Raising a 2-RDM bound without knowing the answer: 10 electrons in 8 orbitals of formaldehyde beside the allyl anion, 4.40 Å apart

Formaldehyde beside the allyl anion, stacked in parallel 4.40 Å apart (atoms 1 to 4 are the first one's). Bond lengths in Å: C5–C6, C6–C7 1.37; C5–H8 1.08. We keep 10 electrons in 8 atom-centred combinations of RHF/6-31G* orbitals, and freeze the other 30. They are 1 = sp(C5→C6), 2 = sp(C6→C5), 3 = sp(C5→H8), 4 = s(H8), 5 = px(O), 6 = pz(C5), 7 = pz(C6), 8 = pz(C7).

H = Σ h_pq E_pq + ½ Σ (pq|rs)(E_pq E_rs − δ_qr E_ps), where E_pq = a_p†a_q + b_p†b_q, and a and b annihilate up and down electrons. Our bounds are for this finite model, defined by these rounded integrals, with h_pq = h_qp, (pq|rs) = (qp|rs) = (rs|pq) and all others zero. Repulsion integrals under 3 were replaced by their mean field. All energies are in millihartree.
h11 = −3378, h22 = −3171, h33 = −3266, h44 = −2488, h55 = −2060, h66 = −2980, h77 = −2788, h88 = −2074, h12 = −602, h13 = −144, h14 = −83, h16 = 12, h23 = −15, h24 = −58, h27 = 13, h34 = −393, h36 = 10, h67 = −104, h68 = −36, h78 = −93
(11|11) = 827, (11|22) = 547, (11|33) = 643, (11|44) = 367, (11|55) = 112, (11|66) = 583, (11|77) = 403, (11|88) = 227, (22|22) = 849, (22|33) = 395, (22|44) = 264, (22|55) = 117, (22|66) = 392, (22|77) = 632, (22|88) = 302, (33|33) = 809, (33|44) = 497, (33|55) = 109, (33|66) = 577, (33|77) = 311, (33|88) = 201, (44|44) = 799, (44|55) = 105, (44|66) = 366, (44|77) = 226, (44|88) = 178, (55|55) = 753, (55|66) = 112, (55|77) = 120, (55|88) = 120, (66|66) = 556, (66|77) = 323, (66|88) = 200, (77|77) = 630, (77|88) = 324, (88|88) = 560
(12|12) = 16, (13|13) = 59, (14|14) = 8, (16|16) = 68, (17|17) = 3, (23|23) = 9, (26|26) = 4, (27|27) = 75, (34|34) = 14, (36|36) = 61, (46|46) = 5, (67|67) = 6, (78|78) = 6
(11|12) = 22, (11|13) = 9, (11|14) = 31, (11|24) = −5, (11|34) = −27, (11|68) = 13, (11|78) = −12, (22|12) = 20, (22|13) = 9, (22|14) = 21, (22|23) = −37, (22|24) = −9, (22|34) = −12, (22|67) = −3, (22|68) = 6, (22|78) = −22, (33|12) = −9, (33|13) = 21, (33|14) = 8, (33|23) = 30, (33|67) = −13, (33|68) = 14, (33|78) = −7, (44|12) = −4, (44|13) = 18, (44|14) = −26, (44|23) = 19, (44|34) = 17, (44|67) = −4, (44|68) = 5, (55|16) = −6, (55|27) = −6, (55|36) = −5, (66|12) = 3, (66|13) = 6, (66|14) = 15, (66|23) = 12, (66|34) = −10, (66|67) = −5, (66|68) = 10, (66|78) = −8, (77|13) = 9, (77|14) = 14, (77|23) = −27, (77|24) = −6, (77|34) = −7, (77|67) = −12, (77|68) = 4, (77|78) = −12, (88|13) = 12, (88|14) = 4, (88|23) = −7, (88|67) = −8, (88|68) = 10, (88|78) = −5
(12|13) = 4, (12|23) = −4, (12|67) = 6, (13|14) = −8, (13|23) = −4, (13|34) = 6, (14|34) = −4, (16|17) = 7, (16|26) = 6, (16|27) = 23, (16|28) = −3, (16|36) = 32, (16|37) = −4, (16|46) = 4, (17|26) = 3, (17|27) = 4, (26|27) = 9, (26|36) = 5, (27|28) = −9, (27|36) = 7, (27|37) = −6, (36|37) = −6, (36|38) = 3, (36|46) = 5

We want a good lower bound on the energy E of the lowest singlet, and will compare with a trial state only at the end. The variational 2-RDM (two-electron reduced density matrix) lower bound, or bootstrap, is a semidefinite program. Its unknowns are the one- and two-body moments (expectation values), and it minimizes ⟨H⟩ under conditions that the true state meets. The moments that it finds, the minimizer, need not be those of any state. They can be taken real, and averaged over spin rotations and the changes of orbitals' signs that leave H unchanged. We start with the sum rules ⟨N⟩ = 10, ⟨E_pq N⟩ = 10⟨E_pq⟩ and ⟨S²⟩ = 0, and with ⟨O†O⟩ ≥ 0 for every O that removes two electrons (the P condition), adds two (Q) or moves one (G). At each step we try further conditions, going on to larger ones, up to a limit, if none gains much. We shortlist them by their results, and from that list keep the cheapest that gains at least nine tenths as much as the best.

For orbital 1, say, α1 = a1†a1, β1 = b1†b1, α1′ = 1 − α1, n1 = E11, q1 = n1 − 1, and S1 is its spin. Numbers are computed in floating point unless they are called proved. Proved bounds are rounded outwards. Unproved energies and gains can be off by 1 in their last digit, as we round them so that they add up. Working uses the printed numbers, an expectation value given without working uses the unrounded moments, and a 0 may be a small number rounded.

Step 1. P, Q and G give −16126.804. We show a few of the moments, rounded, in units of 10⁻⁵.
moment | meaning | minimizer
q8 | excess electrons in pz(C7) | 51917
q6 | excess electrons in pz(C5) | 50689
q3 | excess electrons in sp(C5→H8) | 3871
q1q2 | excess electrons in sp(C5→C6) times excess electrons in sp(C6→C5) | −43990
q3q4 | excess electrons in sp(C5→H8) times excess electrons in s(H8) | −41015
q6q7 | excess electrons in pz(C5) times excess electrons in pz(C6) | −22817
S3·S4 | spin correlation of sp(C5→H8) and s(H8) | −44064
S1·S2 | spin correlation of sp(C5→C6) and sp(C6→C5) | −41865
S6·S7 | spin correlation of pz(C5) and pz(C6) | −21815
E21 | an electron from sp(C5→C6) to sp(C6→C5) | 98381
E43 | an electron from sp(C5→H8) to s(H8) | 97942
E12E76 | electrons from sp(C6→C5) to sp(C5→C6) and from pz(C5) to pz(C6) | 75828

Erdahl's T1 condition is ⟨O†O + OO†⟩ ≥ 0 for any sum O of products of three annihilators. The three-body terms cancel. T2 is like T1, but for products of a creator followed by two annihilators. The negative eigenvalues of the whole T1 matrix, over spin orbitals, add up to −8923 in those units, with most weight on products of the orbitals 346 (9%), 127 (8%), 126 (5%) and 123 (4%). Those of T2 add up to −48131, led by 7†34 (2%), 6†12 (2%), 6†17 (2%) and 4†34 (1%).

To find the numbered tests, we scan thousands of simple inequalities at the minimizer, and pick a few that it breaks, favouring short ones with a large estimated gain.

(1) This tests the amplitude for moving two electrons from sp(C5→H8) and pz(C5) to sp(C5→C6) and pz(C6) with the T1 operators u = a1a2a7 and v = a2a3a6, writing (u,v) for ⟨u†v + vu†⟩.
(u,u) = ⟨α1α2α7 + α1′α2′α7′⟩ = ⟨1 − α1 − α2 − α7 + α1α2 + α1α7 + α2α7⟩ = 100000 − 49211 − 50815 − 48576 + 61 + 24702 + 23811 = −28, which is already impossible
(v,v) = ⟨α2α3α6 + α2′α3′α6′⟩ = ⟨1 − α2 − α3 − α6 + α2α3 + α2α6 + α3α6⟩ = 100000 − 50815 − 51935 − 75344 + 26511 + 39296 + 39214 = 26927
(u,v) = ⟨−a1†a7†a6a3⟩ = 987
For O = 20u − v, (O,O) = 400(−28) + 26927 − 40(987) = −23753, which is impossible.

(2) X = α1 + α2 + α7 − 1 takes integer values, so X(X − 1) ≥ 0.
⟨½X(X − 1)⟩ = ⟨1 − α1 − α2 − α7 + α1α2 + α1α7 + α2α7⟩ = 100000 − 49211 − 50815 − 48576 + 61 + 24702 + 23811 = −28, which is impossible.

(3) This tests the amplitude for moving an electron from pz(C5) to pz(C6) with the T2 operators u = b7†a3a4, v = b6†a3a4 and w = b7†a1a3.
(u,u) = ⟨α3α4β7′ + α3′α4′β7⟩ = ⟨β7 + α3α4 − α3β7 − α4β7⟩ = 48576 + 106 − 25606 − 23113 = −37, which is already impossible
(v,v) = ⟨α3α4β6′ + α3′α4′β6⟩ = ⟨β6 + α3α4 − α3β6 − α4β6⟩ = 75344 + 106 − 38090 − 37236 = 124
(w,w) = ⟨α1α3β7′ + α1′α3′β7⟩ = ⟨β7 + α1α3 − α1β7 − α3β7⟩ = 48576 + 25406 − 25820 − 25606 = 22556
(u,v) = ⟨b7†b6 − b7†b6α3 − b7†b6α4⟩ = 34017 − 18200 − 15703 = 114
(u,w) = ⟨−a4†a1α3 + a4†a1β7⟩ = −462 + (−504) = −966
(v,w) = ⟨a4†b7†b6a1⟩ = 114
For O = 20u − 9v + w, (O,O) = 400(−37) + 81(124) + 22556 − 360(114) + 40(−966) − 18(114) = −63932, which is impossible.

Braces limit O to some orbitals. Three sets in braces give the orbitals for each of O's three factors. Doublet or quartet limits O to that spin. We can ask that a few orbitals have a positive reduced density matrix, with only the electron numbers and spins that the other orbitals can complete. Its higher moments are new unknowns, shared with any other condition on those orbitals. Occupation probabilities are only the diagonal of a density matrix: each pattern of up and down electrons on the orbitals gets a nonnegative probability.
A condition's cost is its number of Lagrange multipliers: one for an equation or inequality, and r(r + 1)/2 for each spin block with r rows, which makes 6304 for P, Q and G. Its least eigenvalue is that of its matrix at the current minimizer, in the moments' units, with a row for each distinct product of operators. Its gain is the rise in the bound when we add it and solve again. A density matrix has a row for each allowed state. Higher moments are chosen to make the least eigenvalue as large as possible, even where kept conditions share them.
To search for good orbitals for a type of condition, we estimate the gains of many choices, solve with up to three of the most promising, and list the best. Other candidates may just take the orbitals of a numbered test. In all we solve with 16 conditions, and list 11.
condition | cost | least eigenvalue | gain
(3) alone | 1 | – | 0.223
(1) alone | 1 | – | 0.120
(1) with any coefficients | 3 | −64 | 0.146
(3) with any coefficients | 6 | −133 | 0.244
occupation probabilities of {3,4,6} | 36 | −0.44 | 0.001
T1 on {6,7,8} | 37 | −129 | 0.109
quartet T2 on {3,4,7} | 45 | −54 | 0.040
(2) for every choice of orbitals | 56 | – | 0.028
density matrix of {1,2,7} | 105 | −4.5 | 0.107
doublet T1 on {3}{2,3,4}{6,7,8} | 120 | −260 | 0.337
quartet T2 on {3,6,7,8}†{3,6,7}{4,6,7} | 300 | −193 | 0.494
We keep quartet T2 on {3,6,7,8}†{3,6,7}{4,6,7}, and the bound rises to −16126.310.

Step 2. From here on we mostly pick moments that have changed a lot, or that a test below depends on.
moment | meaning | last minimizer | minimizer
S2·S7 | spin correlation of sp(C6→C5) and pz(C6) | 1603 | 1496
S3·S6 | spin correlation of sp(C5→H8) and pz(C5) | 1685 | 1441
S3·S7 | spin correlation of sp(C5→H8) and pz(C6) | −1128 | −898
S4·S7 | spin correlation of s(H8) and pz(C6) | 1079 | 876
E42 | an electron from sp(C6→C5) to s(H8) | 1920 | 2308

The negative eigenvalues of T1 add up to −8572, led by 127 (6%), 346 (6%), 123 (5%) and 126 (5%). Those of T2 add up to −45644, led by 6†12 (2%), 6†17 (2%), 6†34 (2%) and 7†34 (2%).

(4) This tests the amplitude for moving two electrons from s(H8) and pz(C5) to sp(C6→C5) and pz(C6) with the T1 operators u = a1a2a7, v = a6a7a8 and w = a1a4a6.
(u,u) = ⟨α1α2α7 + α1′α2′α7′⟩ = ⟨1 − α1 − α2 − α7 + α1α2 + α1α7 + α2α7⟩ = −3, which is already impossible
(v,v) = ⟨α6α7α8 + α6′α7′α8′⟩ = ⟨1 − α6 − α7 − α8 + α6α7 + α6α8 + α7α8⟩ = −4, which is already impossible
(w,w) = ⟨α1α4α6 + α1′α4′α6′⟩ = ⟨1 − α1 − α4 − α6 + α1α4 + α1α6 + α4α6⟩ = 23283
(u,v) = ⟨−a6†a8†a2a1⟩ = −24
(u,w) = ⟨a2†a7†a6a4⟩ = 1004
(v,w) = ⟨a7†a8†a4a1⟩ = 190
For O = 20u + 11v − w, (O,O) = 400(−3) + 121(−4) + 23283 + 440(−24) − 40(1004) − 22(190) = −33301, which is impossible.

(5) This tests the amplitude for moving an electron from sp(C5→C6) to s(H8) with the T2 operators u = b7†a3a4 and v = b7†a1a3.
(u,u) = ⟨α3α4β7′ + α3′α4′β7⟩ = ⟨β7 + α3α4 − α3β7 − α4β7⟩ = 48510 + 124 − 25510 − 23106 = 18
(v,v) = ⟨α1α3β7′ + α1′α3′β7⟩ = ⟨β7 + α1α3 − α1β7 − α3β7⟩ = 48510 + 25461 − 25772 − 25510 = 22689
(u,v) = ⟨−a4†a1α3 + a4†a1β7⟩ = −600 + (−459) = −1059
For O = 20u + v, (O,O) = 400(18) + 22689 + 40(−1059) = −12471, which is impossible.

We solve with 14 conditions, and list 9.
condition | cost | least eigenvalue | gain
(5) with any coefficients | 3 | −31 | 0.032
(4) with any coefficients | 6 | −65 | 0.157
occupation probabilities of {1,3,4} | 36 | 0.81 | 0.000
density matrix of {1,3,4} | 105 | −9.6 | 0.115
density matrices of {1,2,3} and {1,3,4} | 210 | −9.6 | 0.181
T1 on {1,6}{6,7}{2,4,8} | 276 | −67 | 0.178
quartet T2 on {1,2,3,4} | 300 | −150 | 0.374
quartet T2 on {1,2,4,7,8}†{1,3,4}{2,3,4} | 465 | −94 | 0.357
doublet T1 on {2,4,6}{1,2,3,6}{1,3,4,6} | 741 | −158 | 0.653
We keep doublet T1 on {2,4,6}{1,2,3,6}{1,3,4,6}, and the bound rises to −16125.657.

Step 3. The unit is now 10⁻⁴.
moment | meaning | last minimizer | minimizer
q3q4 | excess electrons in sp(C5→H8) times excess electrons in s(H8) | −4108 | −4118
q3q8 | excess electrons in sp(C5→H8) times excess electrons in pz(C7) | 391 | 374
S1·S3 | spin correlation of sp(C5→C6) and sp(C5→H8) | 90 | 73
S2·S4 | spin correlation of sp(C6→C5) and s(H8) | 91 | 75
E43 | an electron from sp(C5→H8) to s(H8) | 9794 | 9797

The negative eigenvalues of T1 add up to −722, led by 127 (7%), 346 (6%), 126 (5%) and 348 (5%). Those of T2 add up to −3893, led by 6†78 (2%), 6†17 (2%), 7†34 (2%) and 7†26 (2%).

(6) This tests the amplitude for moving an electron from pz(C5) to pz(C7) with the T1 operators u = a3a4a6, v = a3a4a8 and w = a1a3a6.
(u,u) = ⟨α3α4α6 + α3′α4′α6′⟩ = ⟨1 − α3 − α4 − α6 + α3α4 + α3α6 + α4α6⟩ = 1
(v,v) = ⟨α3α4α8 + α3′α4′α8′⟩ = ⟨1 − α3 − α4 − α8 + α3α4 + α3α8 + α4α8⟩ = 4
(w,w) = ⟨α1α3α6 + α1′α3′α6′⟩ = ⟨1 − α1 − α3 − α6 + α1α3 + α1α6 + α3α6⟩ = 2409
(u,v) = ⟨−a8†a6 + a8†a6α3 + a8†a6α4⟩ = 11
(u,w) = ⟨a4†a1 − a4†a1α3 − a4†a1α6⟩ = −67
(v,w) = ⟨−a4†a8†a6a1⟩ = 31
For O = 20u − 17v + w, (O,O) = 400(1) + 289(4) + 2409 − 680(11) + 40(−67) − 34(31) = −7249, which is impossible.

We solve with 11 conditions, and list 7.
condition | cost | least eigenvalue | gain
(6) with any coefficients | 6 | −10 | 0.149
density matrix of {6,7,8} | 105 | −0.81 | 0.070
quartet T2 on {1,2,3,4} | 300 | −6.1 | 0.127
doublet T1 on {7}{1,4,6,8}{2,6,7,8} | 300 | −8.0 | 0.076
density matrices of {1,3,4}, {3,4,7} and {6,7,8} | 315 | −0.81 | 0.129
density matrices of all pairs | 420 | 0 | 0.000
quartet T2 on {4,6,7,8}†{3,6,7,8}{4,6,7,8} | 820 | −16 | 0.458
We keep quartet T2 on {4,6,7,8}†{3,6,7,8}{4,6,7,8}, and the bound rises to −16125.199.

Step 4.
moment | meaning | last minimizer | minimizer
q2q6 | excess electrons in sp(C6→C5) times excess electrons in pz(C5) | 622 | 628
S4·S6 | spin correlation of s(H8) and pz(C5) | −151 | −130
S4·S7 | spin correlation of s(H8) and pz(C6) | 90 | 70
E43 | an electron from sp(C5→H8) to s(H8) | 9797 | 9802
E46E84 | electrons from pz(C5) to s(H8) and from s(H8) to pz(C7) | 2265 | 2242

The negative eigenvalues of T1 add up to −588, led by 127 (9%), 346 (8%), 126 (6%) and 348 (4%). Those of T2 add up to −3127, led by 6†17 (2%), 6†12 (2%), 7†26 (2%) and 7†34 (2%).

(7) This tests the amplitude for moving an electron from pz(C5) to pz(C7) with the T1 operators u = a3a4a6 and v = a3a4a8.
(u,u) = ⟨α3α4α6 + α3′α4′α6′⟩ = ⟨1 − α3 − α4 − α6 + α3α4 + α3α6 + α4α6⟩ = 0
(v,v) = ⟨α3α4α8 + α3′α4′α8′⟩ = ⟨1 − α3 − α4 − α8 + α3α4 + α3α8 + α4α8⟩ = 6
(u,v) = ⟨−a8†a6 + a8†a6α3 + a8†a6α4⟩ = 11
For O = u − v, (O,O) = 0 + 6 − 2(11) = −16, which is impossible.

(8) This tests the amplitude for moving an electron from pz(C5) to pz(C7) with the T2 operators u = a6†a1a2, v = a8†a1a2, w = b2†a2b6 and x = a6†a1a3.
(u,u) = ⟨α1α2α6′ + α1′α2′α6⟩ = ⟨α6 + α1α2 − α1α6 − α2α6⟩ = 11
(v,v) = ⟨α1α2α8′ + α1′α2′α8⟩ = ⟨α8 + α1α2 − α1α8 − α2α8⟩ = 6
(w,w) = ⟨α2β2′β6 + α2′β2β6′⟩ = ⟨β2 − α2β2 + α2β6 − β2β6⟩ = 2859
(x,x) = ⟨α1α3α6′ + α1′α3′α6⟩ = ⟨α6 + α1α3 − α1α6 − α3α6⟩ = 2561
(u,v) = ⟨a8†a6 − a8†a6α1 − a8†a6α2⟩ = 10
(u,w) = ⟨−a6†b6†b2a1⟩ = −79
(u,x) = ⟨a3†a2α1 − a3†a2α6⟩ = 76
(v,w) = ⟨−a8†b6†b2a1⟩ = 22
(v,x) = ⟨−a3†a8†a6a2⟩ = −27
(w,x) = 0
For O = 20u − 20v + w − x, (O,O) = 400(11) + 400(6) + 2859 + 2561 − 800(10) + 40(−79) − 40(76) − 40(22) + 40(−27) − 2(0) = −3940, which is impossible.

We solve with 12 conditions, and list 9.
condition | cost | least eigenvalue | gain
(8) alone | 1 | – | 0.025
(6) with any coefficients | 6 | −9.8 | 0.135
T1 on {3,4,6,8} | 220 | −7.8 | 0.091
quartet T2 on {2,6,7,8}†{1,6,7}{2,6,7} | 300 | −7.2 | 0.149
density matrices of {1,2,3}, {1,2,4} and {1,3,4} | 315 | −0.33 | 0.023
density matrices of all pairs | 420 | 0 | 0.000
T1 on {1,2,6,7,8} | 875 | −15 | 0.472
doublet T1 on {1,2,4}{2,6,7}{1,2,6,7,8} | 1275 | −17 | 0.572
quartet T2 on {1,2,6,7,8} | 1275 | −12 | 0.463
We keep doublet T1 on {1,2,4}{2,6,7}{1,2,6,7,8}, and the bound rises to −16124.627.

Step 5.
moment | meaning | last minimizer | minimizer
q3q6 | excess electrons in sp(C5→H8) times excess electrons in pz(C5) | 5 | −7
S1·S8 | spin correlation of sp(C5→C6) and pz(C7) | 56 | 42
S2·S8 | spin correlation of sp(C6→C5) and pz(C7) | −58 | −44
S4·S6 | spin correlation of s(H8) and pz(C5) | −130 | −142
E76 | an electron from pz(C5) to pz(C6) | 6819 | 6827

The negative eigenvalues of T1 add up to −409, led by 346 (10%), 127 (7%), 126 (5%) and 348 (4%). Those of T2 add up to −2126, led by 7†34 (2%), 6†17 (2%), 6†12 (2%) and 6†34 (2%).

(9) This tests the amplitude for moving an electron from sp(C6→C5) to sp(C5→H8) with the T1 operators u = a3a4a6, v = a3a4a8 and w = a2a4a6.
(u,u) = ⟨α3α4α6 + α3′α4′α6′⟩ = ⟨1 − α3 − α4 − α6 + α3α4 + α3α6 + α4α6⟩ = −1, which is already impossible
(v,v) = ⟨α3α4α8 + α3′α4′α8′⟩ = ⟨1 − α3 − α4 − α8 + α3α4 + α3α8 + α4α8⟩ = 6
(w,w) = ⟨α2α4α6 + α2′α4′α6′⟩ = ⟨1 − α2 − α4 − α6 + α2α4 + α2α6 + α4α6⟩ = 2549
(u,v) = ⟨−a8†a6 + a8†a6α3 + a8†a6α4⟩ = 6
(u,w) = ⟨−a3†a2 + a3†a2α4 + a3†a2α6⟩ = −72
(v,w) = ⟨a3†a8†a6a2⟩ = 19
For O = 20u − 11v + w, (O,O) = 400(−1) + 121(6) + 2549 − 440(6) + 40(−72) − 22(19) = −3063, which is impossible.

We solve with 10 conditions, and list 6.
condition | cost | least eigenvalue | gain
(9) alone | 1 | – | 0.068
density matrices of {1,2,3}, {1,2,4} and {1,3,4} | 315 | −0.28 | 0.019
T1 on {1,3,4,6,8} | 875 | −8.3 | 0.136
density matrix of {1,3,4,6} | 902 | −0.16 | 0.598
quartet T2 on {1,3,4,6,8}†{3,6,7,8}{4,6,7,8} | 1275 | −6.1 | 0.172
quartet T2 on {1,2,6,7,8} | 1275 | −5.7 | 0.169
We keep the density matrix of {1,3,4,6}, and the bound rises to −16124.029.

Step 6.
moment | meaning | last minimizer | minimizer
S3·S7 | spin correlation of sp(C5→H8) and pz(C6) | −79 | −58
S3·S8 | spin correlation of sp(C5→H8) and pz(C7) | −60 | −72
S4·S7 | spin correlation of s(H8) and pz(C6) | 78 | 56
E21 | an electron from sp(C5→C6) to sp(C6→C5) | 9839 | 9840
E76 | an electron from pz(C5) to pz(C6) | 6827 | 6831

The negative eigenvalues of T1 add up to −307, led by 127 (7%), 346 (6%), 126 (5%) and 678 (4%). Those of T2 add up to −1812, led by 7†34 (2%), 6†17 (2%), 6†12 (2%) and 7†26 (2%).

We solve with 12 conditions, and list 8.
condition | cost | least eigenvalue | gain
quartet T2 on {1,6,7,8} | 300 | −1.6 | 0.009
density matrices of all pairs | 420 | 0 | 0.000
quartet T2 on {1,3,4,6,8}†{3,6,7,8}{4,6,7,8} | 1275 | −5.4 | 0.077
density matrices of {1,6,7,8} and {2,6,7,8} | 1804 | −0.16 | 0.231
doublet T1 on {6,7,8}{1,2,3,6,8}{1,2,3,7,8} | 1953 | −9.4 | 0.252
T1 on {1,2,3,6,7,8} | 2695 | −12 | 0.334
quartet T2 on {1,2,4,6,7,8} | 4095 | −7.4 | 0.375
quartet T2 on {1,2,3,4,6,7,8}†{1,3,4,6,7}{2,3,4,6,7} | 5565 | −13 | 0.679
We keep quartet T2 on {1,2,3,4,6,7,8}†{1,3,4,6,7}{2,3,4,6,7}, and the bound rises to −16123.350.

We stop here, at our limit of six steps.

How much is still missing? The bound has risen by 3.454, while the sum of T2's negative eigenvalues, in units of 10⁻⁴, has gone from −4813 to −571. But that sum can't see what T2 itself misses, so a small one doesn't mean a small gap. To know, we need an upper bound.
A configuration lists the number of electrons in each orbital. The upper bound comes from a trial state, here the lowest singlet eigenvector, at −16122.024. Its main configurations, with their weights rounded down, are 11112112 9.4%, 11112211 9.2%, 11112202 7.3%, 11112121 4.6%, 02112211 4.3%, 20112112 4.1%. So the gap was 4.780 and is now 1.326, with 72% of it closed.

T2′ extends T2 by letting each of its two squares add its own single annihilators, on any of the same orbitals, to O.
These six additions cost 9603. Leaving out each addition in turn would lose 0.000, 0.050, 0.016, 0.109, 0.210 and 0.679. So quartet T2 on {3,6,7,8}†{3,6,7}{4,6,7} could now be dropped. For comparison, P, Q and G would leave 1.191 with all of T1 at a cost of 15792, or 0.108 with all of T2′ at a cost of 164856.

For the conditions that we kept, the Lagrange multipliers write H as a constant plus terms with nonnegative expectation values (a sum-of-squares certificate, too long to print). Rounding them and the trial state, checking in exact arithmetic and rounding the result outwards proves −16123.351 ≤ E ≤ −16122.024.
Evaluating the certificate in the trial state shows where the remaining gap is, rounded so as to add up: 0.026 in P, 0.097 in Q, 0.445 in G, 0.061 in doublet T1 on {2,4,6}{1,2,3,6}{1,3,4,6}, 0.046 in quartet T2 on {4,6,7,8}†{3,6,7,8}{4,6,7,8}, 0.122 in doublet T1 on {1,2,4}{2,6,7}{1,2,6,7,8}, 0.092 in the density matrix of {1,3,4,6} and 0.437 in quartet T2 on {1,2,3,4,6,7,8}†{1,3,4,6,7}{2,3,4,6,7}. The other condition has under 0.001.